Cluster expansion of a lattice gas on the rhombohedral lattice of chains: how to share the energy among clusters

The infinite rhombohedral lattice of chains consists of the integer points (x, y, z) with x − y ≡ z mod 3, with metric R² = 10x² + 10xy + 10y² + z². Each site has an occupation n = 0 or 1, and H = Σ V nᵢnⱼ + Σ W nᵢnⱼnₖ − Σ μ nᵢ, counting each pair once, with couplings labelled by symmetry class. W acts on every image of the triangle (0,0,0), (1,0,1), (0,0,3) (6 per site).

class | R² | example | pairs per site
1 | 9 | (0,0,0) to (0,0,3) | 1
2 | 11 | (0,0,0) to (1,0,1) | 3
3 | 14 | (0,0,0) to (0,1,2) | 3

Bound the ground-state energy per site, E₀, for (V₁, V₂, V₃, W, μ) = (4, 4, 3, −1, 15), (8, 4, 6, 3, 25) and (5, −2, 3, 1, 11).

With spatial averages θ = ⟨n⟩, P = ⟨nᵢnⱼ⟩ and T = ⟨nᵢnⱼnₖ⟩, the energy per site is E = V₁P₁ + 3V₂P₂ + 3V₃P₃ + 6WT − μθ. If a cluster's energy ε averages to E over its symmetry images, then E₀ ≥ min ε. Equal shares divide each coefficient by the number of such terms in the cluster. Optimized shares, from a linear program, move weight between terms that are congruent under the lattice's symmetries. Consistent marginals also allow differences of congruent products that are not in H, which average to zero too. Every bound is checked exactly on all states. The clusters need not be nested, and a site's letter also stands for its value.

sites | cluster | terms in θ, P₁, P₂, P₃, T | states up to symmetry
5 | a (1,0,−2), b (2,−1,0), c (0,0,0), d (1,1,0), e (1,0,1) | 5, 1, 3, 3, 3 | 16
8 | a (0,1,−1), b (0,0,0), c (1,1,0), d (−1,2,0), e (1,0,1), f (−1,1,1), g (0,2,1), k (0,1,2) | 8, 1, 12, 6, 6 | 46
9 | a (1,0,−2), b (2,−1,0), c (0,0,0), d (1,1,0), e (1,0,1), f (1,−1,2), g (2,0,2), k (0,1,2), l (1,0,4) | 9, 2, 6, 12, 6 | 92
10 | a (1,0,−2), b (0,1,−1), c (0,0,0), d (1,1,0), e (1,0,1), f (0,1,2), g (0,0,3), k (1,1,3), l (1,0,4), m (0,1,5) | 10, 6, 11, 10, 16 | 336
13 | a (1,−1,−1), b (2,0,−1), c (0,1,−1), d (2,−1,0), e (0,0,0), f (1,1,0), g (1,0,1), k (1,−1,2), l (2,0,2), m (0,1,2), o (2,−1,3), p (0,0,3), r (1,1,3) | 13, 6, 18, 12, 18 | 860

The 5-site cluster can be checked by hand. The table below lists its states up to symmetry, with their sums of the terms in θ, P₁, P₂, P₃, T, and their energies.
For (4, 4, 3, −1, 15), equal shares for (θ, P₁, P₂, P₃, T) are (−3, 4, 4, 3, −2), which gives ε₁ ≥ −9. Adding −(5/2)e + (7/6)(b + c + d) − a, which averages to 0, gives ε₁′ ≥ −11/2.
For (8, 4, 6, 3, 25), equal shares are (−5, 8, 4, 6, 6), which gives ε₂ ≥ −15. Adding −(7/2)e + (13/6)(b + c + d) − 3a, which averages to 0, gives ε₂′ ≥ −17/2.
For (5, −2, 3, 1, 11), equal shares are (−11/5, 5, −2, 3, 2), which gives ε₃ ≥ −74/5. Adding (63/10)e − (63/10)a, which averages to 0, gives ε₃′ ≥ −17/2.

abcde | sums of its terms | ε₁ | 6ε₁′ | ε₂ | 6ε₂′ | 5ε₃ | 10ε₃′
00000 | 0, 0, 0, 0, 0 | 0 | 0 | 0 | 0 | 0 | 0
00001 | 1, 0, 0, 0, 0 | −3 | −33 | −5 | −51 | −11 | 41
00010 | 1, 0, 0, 0, 0 | −3 | −11 | −5 | −17 | −11 | −22
00011 | 2, 0, 1, 0, 0 | −2 | −20 | −6 | −44 | −32 | −1
00110 | 2, 0, 0, 0, 0 | −6 | −22 | −10 | −34 | −22 | −44
00111 | 3, 0, 2, 0, 0 | −1 | −7 | −7 | −37 | −53 | −43
01110 | 3, 0, 0, 0, 0 | −9 | −33 | −15 | −51 | −33 | −66
01111 | 4, 0, 3, 0, 0 | 0 | 6 | −8 | −30 | −74 | −85
10000 | 1, 0, 0, 0, 0 | −3 | −24 | −5 | −48 | −11 | −85
10001 | 2, 1, 0, 0, 0 | −2 | −33 | −2 | −51 | 3 | 6
10010 | 2, 0, 0, 1, 0 | −3 | −17 | −4 | −29 | −7 | −77
10011 | 3, 1, 1, 1, 1 | 0 | −14 | 9 | 28 | 7 | 14
10110 | 3, 0, 0, 2, 0 | −3 | −10 | −3 | −10 | −3 | −69
10111 | 4, 1, 2, 2, 2 | 2 | 5 | 20 | 107 | 11 | 22
11110 | 4, 0, 0, 3, 0 | −3 | −3 | −2 | 9 | 1 | −61
11111 | 5, 1, 3, 3, 3 | 4 | 24 | 31 | 186 | 15 | 30

For (4, 4, 3, −1, 15), take particles only where z ≡ 0 mod 4 (4-site cell, space group R-3m). Its moments (θ, P₁, P₂, P₃, T) are (1/4, 0, 0, 0, 0), so E₀ ≤ −15/4. The table gives a lowest state of each cluster under equal shares, and its lower bounds. Gaps, in brackets, are relative to the ordering energy (a uniformly random configuration’s energy minus this one’s), −2 + 15/4 = 7/4. Consistent marginals gain nothing over optimized shares on these clusters.

sites | lowest state | equal | optimized
5 | 01110 | −9 (300%) | −11/2 (100%)
8 | 00001110 | −45/8 (107%) | −15/4
9 | 011100001 | −20/3 (167%) | −5 (71%)
10 | 0011000011 | −54/11 (66%) | −15/4
13 | 1110000000111 | −90/13 (181%) | −15/4

So E₀ = −15/4. On 5 sites equal shares pick 01110, which, averaged over the cluster's symmetries, gives ⟨b⟩ = 1 but ⟨e⟩ = 0, although these are congruent.

For (8, 4, 6, 3, 25), take particles only where z ≡ 0, 1 mod 5 (5-site cell, space group R-3m). Its moments are (2/5, 0, 1/5, 0, 0), so E₀ ≤ −38/5. Gaps, in brackets, are relative to the ordering energy, −3/4 + 38/5 = 137/20. Consistent marginals gain nothing over optimized shares on these clusters.

sites | lowest state | equal | optimized
5 | 01110 | −15 (108%) | −17/2 (13%)
8 | 01111110 | −51/4 (75%) | −38/5
9 | 011100001 | −100/9 (51%) | −25/3 (11%)
10 | 0111000011 | −203/22 (24%) | −38/5
13 | 1110000000111 | −150/13 (57%) | −38/5

So E₀ = −38/5.

For (5, −2, 3, 1, 11), take vacancies only where z ≡ 0, 1 mod 5 (5-site cell, space group R-3m). Its moments are (3/5, 1/5, 2/5, 1/5, 0), so E₀ ≤ −31/5. Gaps, in brackets, are relative to the ordering energy, −11/4 + 31/5 = 69/20. Consistent marginals gain nothing over optimized shares on these clusters.

sites | lowest state | equal | optimized
5 | 01111 | −74/5 (249%) | −17/2 (67%)
8 | 01111110 | −45/4 (146%) | −31/5
9 | 011111110 | −181/18 (112%) | −31/5
10 | 0111100011 | −1253/165 (40%) | −31/5
13 | 1110000111111 | −185/26 (27%) | −31/5

So E₀ = −31/5. On 5 sites equal shares pick 01111, which gives ⟨a⟩ = 0 but ⟨e⟩ = 1.

The linear programs for the two largest clusters took 0.2 s on 10 sites and 0.4 s on 13 sites.